Closing an energy window from both sides: one Ne–Ne σ bond and two lone pairs of Ne₂²⁺ at 1.47 Å

Ne₂²⁺, with its nuclei 1.47 Å apart along z. We keep 6 electrons in 6 localized RHF/cc-pVDZ orbitals, and freeze the other 12. Filled in the mean field: 1 = px(Ne2), 2 = py(Ne2), 3 = σ(Ne1–Ne2). Empty: 4 = σ*(Ne1–Ne2), 5 = outer py(Ne2), 6 = outer px(Ne2). Outer orbitals lie beyond the valence shells.

H = Σ h_pq E_pq + ½ Σ (pq|rs)(E_pq E_rs − δ_qr E_ps), where E_pq = a_p†a_q + b_p†b_q, and a and b annihilate up and down electrons. Our bounds are for this finite model, defined by these rounded integrals, with h_pq = h_qp, (pq|rs) = (qp|rs) = (rs|pq) and all others zero. All energies are in millihartree.
h11 = −6422, h22 = −6422, h33 = −5381, h44 = −5091, h55 = −3245, h66 = −3245, h16 = 1022, h25 = 1022, h34 = 1202
(11|11) = 1137, (11|22) = 1022, (11|33) = 680, (11|44) = 702, (11|55) = 742, (11|66) = 805, (22|22) = 1137, (22|33) = 680, (22|44) = 702, (22|55) = 805, (22|66) = 742, (33|33) = 755, (33|44) = 757, (33|55) = 541, (33|66) = 541, (44|44) = 784, (44|55) = 547, (44|66) = 547, (55|55) = 660, (55|66) = 597, (66|66) = 660
(12|12) = 57, (13|13) = 28, (14|14) = 31, (15|15) = 19, (16|16) = 178, (23|23) = 28, (24|24) = 31, (25|25) = 178, (26|26) = 19, (34|34) = 343, (35|35) = 12, (36|36) = 12, (45|45) = 10, (46|46) = 10, (56|56) = 31
(11|16) = −292, (11|25) = −257, (11|34) = −315, (22|16) = −257, (22|25) = −292, (22|34) = −315, (33|16) = −119, (33|25) = −119, (44|16) = −141, (44|25) = −141, (55|16) = −138, (55|25) = −143, (55|34) = −188, (66|16) = −143, (66|25) = −138, (66|34) = −188
(12|15) = −18, (12|26) = −18, (12|56) = 32, (13|14) = −29, (13|36) = −4, (13|46) = 10, (14|36) = 7, (14|46) = −11, (15|26) = 19, (15|56) = −2, (16|25) = 140, (16|34) = 116, (23|24) = −29, (23|35) = −4, (23|45) = 10, (24|35) = 7, (24|45) = −11, (25|34) = 116, (26|56) = −2, (35|45) = −8, (36|46) = −8

We want a narrow window on the energy E of the lowest singlet. Is the lower bound or the trial state more at fault? The variational 2-RDM (two-electron reduced density matrix) lower bound, or bootstrap, is a semidefinite program. Its unknowns are the one- and two-body moments (expectation values), and it minimizes ⟨H⟩ under conditions that the true state meets. The moments that it finds, the minimizer, need not be those of any state. They can be taken real, and averaged over spin rotations and the changes of orbitals' signs that leave H unchanged. We start with the sum rules ⟨N⟩ = 6, ⟨E_pq N⟩ = 6⟨E_pq⟩ and ⟨S²⟩ = 0, and with ⟨O†O⟩ ≥ 0 for every O that removes two electrons (the P condition), adds two (Q) or moves one (G). At each step we try further conditions, going on to larger ones, up to a limit, if none gains much. We shortlist them by their results, and from that list keep the cheapest that gains at least two thirds as much as the best. We then try some larger trial states, and take the smallest that would gain more than that condition did. As if full CI were out of reach, we allow at most 148 coefficients.

For orbital 1, say, α1 = a1†a1, β1 = b1†b1, α1′ = 1 − α1, n1 = E11, m1 = 2 − n1, S1 is its spin, and z1, s1 and d1 project on zero, single and double occupation. A configuration lists the number of electrons in each orbital. The upper bound comes from a cheap configuration-interaction (CI) trial state, here CI in the configurations 222000, 220200, 211110, 121101 and 112011, at −24271.617. Its main configurations, with their weights rounded down, are 222000 88.5%, 220200 10.9%, 112011 0.23%, 211110 0.15%, 121101 0.15%. We start from the minimizer's likeliest configuration, and add others, now and later, in order of their gains in perturbation theory. Numbers are computed in floating point unless they are called proved. Proved bounds are rounded outwards. Unproved energies and gains can be off by 1 in their last digit, as we round them so that they add up. Working uses the printed numbers, an expectation value given without working uses the unrounded moments, and a 0 may be a small number rounded.

Step 1. P, Q and G give −24292.091, which leaves a gap of 20.474. We show a few of the moments, rounded, in units of 10⁻⁴. We mostly pick ones that differ a lot from the trial state's, or that a test below depends on.
moment | meaning | trial state | minimizer
d4 | σ*(Ne1–Ne2) doubly occupied | 1093 | 1141
m1 | holes in px(Ne2) | 39 | 134
m2 | holes in py(Ne2) | 39 | 134
z3 | σ(Ne1–Ne2) empty | 1093 | 1125
S3·S5 | spin correlation of σ(Ne1–Ne2) and outer py(Ne2) | 2 | 14
E52² | a pair from py(Ne2) to outer py(Ne2) | 0 | −812
E61² | a pair from px(Ne2) to outer px(Ne2) | 0 | −812
Against the trial state, the minimizer changes the terms of H that move no electrons by +23.83. Among the others, it saves most on moving a pair from px(Ne2) to outer px(Ne2) (−14.45), then a pair from py(Ne2) to outer py(Ne2) (−14.45).

Erdahl's T1 condition is ⟨O†O + OO†⟩ ≥ 0 for any sum O of products of three annihilators. The three-body terms cancel. T2 is like T1, but for products of a creator followed by two annihilators. The negative eigenvalues of the whole T1 matrix, over spin orbitals, add up to −404 in those units, with most weight on products of the orbitals 345 (10%), 346 (10%), 344 (8%) and 335 (6%). Those of T2 add up to −1767, led by 3†34 (8%), 4†35 (6%), 4†36 (6%) and 3†14 (5%).

To find the numbered tests, we scan thousands of simple inequalities at the minimizer, and pick a few that it breaks, favouring short ones with a large estimated gain.

(1) The spin of outer py(Ne2) can couple to σ(Ne1–Ne2) only while that holds one electron, and S3·S5 is −¾ in a singlet and ¼ in a triplet. So S3·S5 ≤ ¼ s3.
⟨¼ s3 − S3·S5⟩ = ¼(29) − 14 = −6.75, which is impossible. The trial state gives 5.2.

(2) This tests the amplitude for moving an electron from σ(Ne1–Ne2) to σ*(Ne1–Ne2) with the T2 operators u = b3†a3a4, v = b4†a3a4 and w = b6†a3a6, writing (u,v) for ⟨u†v + vu†⟩.
(u,u) = ⟨α3β3′α4 + α3′β3α4′⟩ = ⟨½ m3 − z3 + ⅔ S3·S4⟩ = ½(2280) − 1125 + ⅔(−22) ≈ 0.3
(v,v) = ⟨α3α4β4′ + α3′α4′β4⟩ = ⟨½ n4 − d4 + ⅔ S3·S4⟩ = ½(2381) − 1141 + ⅔(−22) ≈ 35
(w,w) = ⟨α3α6β6′ + α3′α6′β6⟩ = ⟨½ n6 − d6 + ⅔ S3·S6⟩ = ½(83) − 18 + ⅔(14) ≈ 33
(u,v) = ⟨b4†b3α3′ − b4†b3α4⟩ = ⟨−½ E43n4 + ½ E43m3⟩ = −½(−24) + ½(21) = 22.5
(u,w) = ⟨−a4†b6†b3a6⟩ = ⟨−⅙ E43n6 − ⅓ E63E46⟩ = −⅙(−16) − ⅓(4) ≈ 1.3
(v,w) = ⟨−a4†b6†b4a6⟩ = ⟨⅔ S4·S6⟩ = ⅔(−16) ≈ −10.7
For O = 3u − 2v − w, (O,O) = 9(0.3) + 4(35) + 33 − 12(22.5) − 6(1.3) + 4(−10.7) ≈ −145, which is impossible. The trial state gives 24.7. Mixing in 145/169.7 ≈ 85% of the trial state would repair it, so alone it can close at most that much of the gap.

Three sets in braces give the orbitals for each of O's three factors. Doublet or quartet limits O to that spin. We can ask that a few orbitals have a positive reduced density matrix, with only the electron numbers and spins that the other orbitals can complete. Its higher moments are new unknowns, shared with any other condition on those orbitals.
A condition's cost is its number of Lagrange multipliers: one for an equation or inequality, and r(r + 1)/2 for each spin block with r rows, which makes 2034 for P, Q and G. Its least eigenvalue is that of its matrix at the current minimizer, in the moments' units, with a row for each distinct product of operators. Its gain is the rise in the bound when we add it and solve again. A density matrix has a row for each allowed state. Higher moments are chosen to make the least eigenvalue as large as possible, even where kept conditions share them.
To search for good orbitals for a type of condition, we estimate the gains of many choices, solve with up to three of the most promising, and list the best. Other candidates may just take the orbitals of a numbered test. In all we solve with 11 conditions, and list 7.
condition | cost | least eigenvalue | gain
(2) alone | 1 | – | 0.247
(2) with any coefficients | 6 | −12 | 0.252
density matrix of {3,5} | 15 | −3.4 | 0.045
(1) for every choice of orbitals | 30 | – | 0.081
doublet T1 on {3,4}{3,4}{1,5,6} | 78 | −25 | 0.787
T1 on {2,5}{3,4}{1,3,4,6} | 355 | −25 | 1.262
T2 on {3,4,6}†{1,3}{4,6} | 378 | −13 | 0.324
We keep T1 on {2,5}{3,4}{1,3,4,6}, and the gap falls to 19.212.

We can also lower the upper bound. The trial state has 8 coefficients, one for each spin-adapted configuration, and we try some with more.
trial state | coefficients | fall in energy
the same CI with 202020 and 022002 added | 10 | 9.842
CI with no singly occupied orbital (DOCI) | 20 | −6.788
CI with a fixed number of electrons in each group of orbitals (2 in {1,6}, 2 in {2,5}, 2 in {3,4}) | 37 | 15.650
multireference CISD (up to two electrons moved from 222000 or 220200) | 85 | 16.121
We move to the same CI with 202020 and 022002 added, at −24281.459, and the gap falls to 9.370.

Step 2.
moment | meaning | trial state | minimizer
m1 | holes in px(Ne2) | 57 | 121
n4 | electrons in σ*(Ne1–Ne2) | 2181 | 2345
z1 | px(Ne2) empty | 11 | 28
m3n4 | holes in σ(Ne1–Ne2) times electrons in σ*(Ne1–Ne2) | 4334 | 4528
E61E43 | electrons from px(Ne2) to outer px(Ne2) and from σ(Ne1–Ne2) to σ*(Ne1–Ne2) | −682 | −880

The negative eigenvalues of T1 add up to −137, led by 346 (12%), 344 (9%), 345 (9%) and 116 (7%). Those of T2 add up to −600, led by 3†34 (9%), 1†34 (7%), 4†34 (6%) and 2†34 (4%).

(3) An odd number of electrons in σ(Ne1–Ne2) and σ*(Ne1–Ne2) leaves a net spin. With Y = m3 − n4 + 1 and T = 2 S1 + S3 + S4 + 2 S6, Y + 2Tz is odd, so its square is at least 1, and averaging over rotations gives 3Y² + 4T² ≥ 3.
⟨Y²⟩ = ⟨1 + 3 m3 − n4 + 2 z3 + 2 d4 − 2 m3n4⟩ = 9945
⟨T²⟩ = ⟨3 s1 + ¾ s3 + ¾ s4 + 3 s6 + 4 S1·S3 + 4 S1·S4 + 8 S1·S6 + 2 S3·S4 + 4 S3·S6 + 4 S4·S6⟩ = 32
⟨3Y² + 4T² − 3⟩ = 3(9945) + 4(32) − 30000 = −37, which is impossible. The trial state gives 31. So alone it can close at most 37/68 ≈ 54% of the gap.

(4) This tests the amplitude for moving a pair from px(Ne2) to σ(Ne1–Ne2) with the T2 operators u = b1†a3a4 and v = b3†a1a4.
(u,u) = ⟨β1′α3α4 + β1α3′α4′⟩ = ⟨½ m3 − ¼ m1m3 + ¼ m1n4 − ¼ m3n4 + ⅓ S1·S3 + ⅓ S1·S4 + ⅓ S3·S4⟩ = ½(2275) − ¼(65) + ¼(121) − ¼(4528) + ⅓(−11) + ⅓(−7) + ⅓(−16) ≈ 8.2
(v,v) = ⟨α1β3′α4 + α1′β3α4′⟩ = ⟨½ m1 − ¼ m1m3 − ¼ m1n4 + ¼ m3n4 + ⅓ S1·S3 + ⅓ S1·S4 + ⅓ S3·S4⟩ = ½(121) − ¼(65) − ¼(121) + ¼(4528) + ⅓(−11) + ⅓(−7) + ⅓(−16) ≈ 1135
(u,v) = ⟨−a3†b3†b1a1⟩ = ⟨−½ E31²⟩ = −½(221) = −110.5
For O = 11u + v, (O,O) = 121(8.2) + 1135 + 22(−110.5) ≈ −304, which is impossible. The trial state gives 1127.

T2′ extends T2 by letting each of its two squares add its own single annihilators, on any of the same orbitals, to O. Braces limit O to some orbitals.
We solve with 17 conditions, and list 9. From a long list like this one we also drop some at random, but never the best of all.
condition | cost | least eigenvalue | gain
(3) alone | 1 | – | 0.030
T2 on {1,3}†{4}{1,3} | 46 | −2.7 | 0.058
doublet T1 on {3,4}{3,4}{1,5,6} | 78 | −10 | 0.351
T2 on {1,3,4} | 423 | −2.7 | 0.061
T1 on {5,6}{1,2,3}{1,2,3,4} | 543 | −3.6 | 0.303
T1 on {1,2,3,4,6} | 875 | −15 | 0.550
T2′ on {4,5,6}†{1,2,3}{1,2,5} | 1656 | −1.3 | 0.168
density matrices of {1,3,4,6} and {2,3,4,5} | 1720 | −0.50 | 1.261
T1 on {2,3,4}{1,2,3,4,5}{1,2,3,4,6} | 1786 | −12 | 0.681
We keep the density matrices of {1,3,4,6} and {2,3,4,5}, and the gap falls to 8.109.

trial state | coefficients | fall in energy
the same CI with 110211, 200220, 020202, 202200, 022200, 212010, 122001, 101121 and 011112 added | 22 | 6.069
CI with a fixed number of electrons in each group of orbitals (2 in {1,6}, 2 in {2,5}, 2 in {3,4}) | 37 | 5.808
CISD (up to two electrons moved from 222000) | 55 | 1.331
CI with at most two singly occupied orbitals | 110 | −16.214
We move to the same CI with 110211, 200220, 020202, 202200, 022200, 212010, 122001, 101121 and 011112 added, at −24287.528, and the gap falls to 2.040.

Step 3. The unit is now 10⁻⁵.
moment | meaning | trial state | minimizer
m1 | holes in px(Ne2) | 796 | 1029
m2 | holes in py(Ne2) | 796 | 1029
m1n4 | holes in px(Ne2) times electrons in σ*(Ne1–Ne2) | 496 | 694
E21E65 | electrons from px(Ne2) to py(Ne2) and from outer py(Ne2) to outer px(Ne2) | −657 | −756
E61E43 | electrons from px(Ne2) to outer px(Ne2) and from σ(Ne1–Ne2) to σ*(Ne1–Ne2) | −7581 | −8207
Against the trial state, the minimizer changes the terms of H that move no electrons by +3.28. Among the others, it saves most on moving two electrons from px(Ne2) and σ(Ne1–Ne2) to σ*(Ne1–Ne2) and outer px(Ne2) (−1.46), then two electrons from py(Ne2) and σ(Ne1–Ne2) to σ*(Ne1–Ne2) and outer py(Ne2) (−1.46), then an electron from σ(Ne1–Ne2) to σ*(Ne1–Ne2) (−1.34).

The negative eigenvalues of T1 add up to −109, led by 125 (15%), 126 (15%), 115 (9%) and 226 (9%). Those of T2 add up to −944, led by 3†34 (24%), 4†34 (16%), 5†25 (6%) and 6†16 (6%).

(5) This tests the amplitude for moving two electrons from py(Ne2) and outer py(Ne2) to px(Ne2) and outer px(Ne2) with the T1 operators u = a1a4a6 and v = a2a4a5.
(u,u) = ⟨α1α4α6 + α1′α4′α6′⟩ = ⟨½ m1 − ¼ m1n4 − ¼ m1n6 + ¼ n4n6 + ⅓ S1·S4 + ⅓ S1·S6 + ⅓ S4·S6⟩ = ½(1029) − ¼(694) − ¼(1096) + ¼(293) + ⅓(−43) + ⅓(−325) + ⅓(−48) ≈ 1.6
(v,v) = ⟨α2α4α5 + α2′α4′α5′⟩ = ⟨½ m2 − ¼ m2n4 − ¼ m2n5 + ¼ n4n5 + ⅓ S2·S4 + ⅓ S2·S5 + ⅓ S4·S5⟩ = ½(1029) − ¼(694) − ¼(1096) + ¼(293) + ⅓(−43) + ⅓(−325) + ⅓(−48) ≈ 1.6
(u,v) = ⟨a1†a6†a5a2⟩ = ⟨⅙ E12E65 − ⅙ E62E15⟩ = ⅙(−62) − ⅙(−40) ≈ −3.7
For O = u + v, (O,O) = 1.6 + 1.6 + 2(−3.7) = −4.2, which is impossible. The trial state gives 5.1. So alone it can close at most 4.2/9.3 ≈ 45% of the gap.

(6) This tests the amplitude for moving two electrons from px(Ne2) and outer py(Ne2) to py(Ne2) and outer px(Ne2) with the T2 operators u = b6†a1a6, v = b5†a1a5 and w = b5†a2a6.
(u,u) = ⟨α1α6β6′ + α1′α6′β6⟩ = ⟨½ n6 − d6 + ⅔ S1·S6⟩ = ½(774) − 162 + ⅔(−325) ≈ 8.3
(v,v) = ⟨α1α5β5′ + α1′α5′β5⟩ = ⟨½ n5 − d5 + ⅔ S1·S5⟩ = ½(774) − 162 + ⅔(52) ≈ 260
(w,w) = ⟨α2β5′α6 + α2′β5α6′⟩ = ⟨½ n6 + ¼ m2n5 − ¼ m2n6 − ¼ n5n6 + ⅓ S2·S5 + ⅓ S2·S6 + ⅓ S5·S6⟩ = ½(774) + ¼(1096) − ¼(319) − ¼(294) + ⅓(−325) + ⅓(52) + ⅓(−52) ≈ 399
(u,v) = ⟨−a5†b6†b5a6⟩ = ⟨⅔ S5·S6⟩ = ⅔(−52) ≈ −35
(u,w) = ⟨−a2†b6†b5a1⟩ = ⟨−⅓ E21E65 − ⅙ E61E25⟩ = −⅓(−756) − ⅙(1172) ≈ 57
(v,w) = ⟨a2†a6†a5a1⟩ = ⟨⅙ E21E65 − ⅙ E61E25⟩ = ⅙(−756) − ⅙(1172) ≈ −321
For O = 3u − 2v − 2w, (O,O) = 9(8.3) + 4(260) + 4(399) − 12(−35) − 12(57) + 8(−321) ≈ −121, which is impossible. The trial state gives 49.

Three-positivity is ⟨O†O⟩ ≥ 0 for every O with terms of degree one and three, with the three-body moments as new unknowns.
We solve with 15 conditions, and list 9.
condition | cost | least eigenvalue | gain
(5) alone | 1 | – | 0.025
(5) with any coefficients | 3 | −2.1 | 0.025
density matrix of {1,2,5,6} | 860 | −0.87 | 0.350
T1 on {2,3,4}{1,2,3,4,5}{1,2,3,4,6} | 1786 | −11 | 0.059
T2 on {1,2,5,6} | 2380 | −14 | 0.091
doublet T1 | 2485 | −16 | 0.134
all of T1 | 2695 | −16 | 0.140
quartet T2 on {1,2,3,4,6}†{1,3,4,5,6}{2,3,4,5,6} | 2850 | −6.0 | 0.108
three-positivity on {1,2,5,6} | 5732 | −15 | 0.265
We keep the density matrix of {1,2,5,6}, and the gap falls to 1.690.

trial state | coefficients | fall in energy
the same CI with 210210 and 120201 added | 24 | 0.208
the same CI with 210210, 120201, 102021 and 012012 added | 26 | 0.350
the same CI with 210210, 120201, 102021, 012012, 022020, 202002, 002022 and 111111 added | 34 | 0.570
CISDT (up to three electrons moved from 222000) | 120 | −4.249
We move to the same CI with 210210, 120201, 102021, 012012, 022020, 202002, 002022 and 111111 added, at −24288.098, and the gap falls to 1.120.

Step 4. The unit is now 10⁻⁴.
moment | meaning | trial state | minimizer
m1 | holes in px(Ne2) | 82 | 89
m2 | holes in py(Ne2) | 82 | 89
S1·S3 | spin correlation of px(Ne2) and σ(Ne1–Ne2) | −3 | −5
E52E43 | electrons from py(Ne2) to outer py(Ne2) and from σ(Ne1–Ne2) to σ*(Ne1–Ne2) | −751 | −816
E61E43 | electrons from px(Ne2) to outer px(Ne2) and from σ(Ne1–Ne2) to σ*(Ne1–Ne2) | −751 | −816

The negative eigenvalues of T1 add up to −4, led by 344 (19%), 345 (14%), 346 (14%) and 334 (9%). Those of T2 add up to −72, led by 3†34 (29%), 4†34 (26%), 4†44 (4%) and 5†25 (4%).

condition | cost | least eigenvalue | gain
quartet T1 | 210 | 0.01 | 0.000
all of T1 | 2695 | −0.54 | 0.057
three-positivity on {1,2,5,6} | 5732 | 0 | 0.000
T2 on {1,2,3,4,5,6}†{3,4}{1,2,3,4,5,6} | 8745 | −12 | 0.415
three-positivity on {1,2,3,4,5} | 21330 | −0.24 | 0.264
The last addition has cut the gain of three-positivity on {1,2,5,6} from 0.265 to 0.000. We keep T2 on {1,2,3,4,5,6}†{3,4}{1,2,3,4,5,6}, and the gap falls to 0.705.

trial state | coefficients | fall in energy
the same CI with 201120 and 021102 added | 36 | 0.051
the same CI with 201120, 021102, 000222, 100221 and 010212 added | 39 | 0.097
the same CI with 201120, 021102, 000222, 100221, 010212, 012210, 102201, 220020 and 220002 added | 43 | 0.151
The condition gained more, so the trial state stays.

Step 5.
moment | meaning | trial state | minimizer
m1 | holes in px(Ne2) | 82 | 90
m2 | holes in py(Ne2) | 82 | 90
S1·S3 | spin correlation of px(Ne2) and σ(Ne1–Ne2) | −3 | −5
E43 | an electron from σ(Ne1–Ne2) to σ*(Ne1–Ne2) | −3 | −44
E61E43 | electrons from px(Ne2) to outer px(Ne2) and from σ(Ne1–Ne2) to σ*(Ne1–Ne2) | −751 | −770
Against the trial state, the minimizer changes the terms of H that move no electrons by +1.40. Among the others, it saves most on moving an electron from σ(Ne1–Ne2) to σ*(Ne1–Ne2) (−0.76), then two electrons from px(Ne2) and σ(Ne1–Ne2) to σ*(Ne1–Ne2) and outer px(Ne2) (−0.48), then two electrons from py(Ne2) and σ(Ne1–Ne2) to σ*(Ne1–Ne2) and outer py(Ne2) (−0.48).

The whole T1 matrix has hardly any negative part. The negative eigenvalues of T2 add up to −15, led by 5†25 (15%), 6†16 (15%), 3†34 (7%) and 1†34 (5%).

condition | cost | least eigenvalue | gain
all of T1 | 2695 | −0.19 | 0.019
three-positivity on {1,2,3,4,5} | 21330 | −0.17 | 0.079
all of T2 | 27531 | −2.0 | 0.425
all of T2′ | 30201 | −2.6 | 0.425
We keep all of T2, and the gap falls to 0.280.

trial state | coefficients | fall in energy
the same CI with 201120 and 021102 added | 36 | 0.051
the same CI with 201120, 021102, 000222, 100221 and 010212 added | 39 | 0.097
the same CI with 201120, 021102, 000222, 100221, 010212, 012210, 102201, 220020 and 220002 added | 43 | 0.151
The condition gained more, so the trial state stays.

We stop here, as the gap is under 0.3.

These five additions cost 39211. Leaving out each addition in turn would lose 0.000, 0.000, 0.001, 0.000 and 0.425. So T2 on {1,2,3,4,5,6}†{3,4}{1,2,3,4,5,6}, for one, could now be dropped. For comparison, with the last trial state, P, Q and G would leave 1.907 with all of T1 at a cost of 2695, or 0.281 with all of T2′ at a cost of 30201.

For the conditions that we kept, the Lagrange multipliers write H as a constant plus terms with nonnegative expectation values (a sum-of-squares certificate, too long to print). Rounding them and the trial state, checking in exact arithmetic and rounding the result outwards proves −24288.378 ≤ E ≤ −24288.098.
Evaluating the certificate in the trial state shows where the remaining gap is, rounded so as to add up: 0.001 in Q, 0.032 in G, 0.004 in the density matrix of {1,2,5,6} and 0.243 in all of T2. The other conditions have under 0.001 each. Full CI, which is affordable here, gives −24288.295, so 0.197 of the gap is the trial state's own error.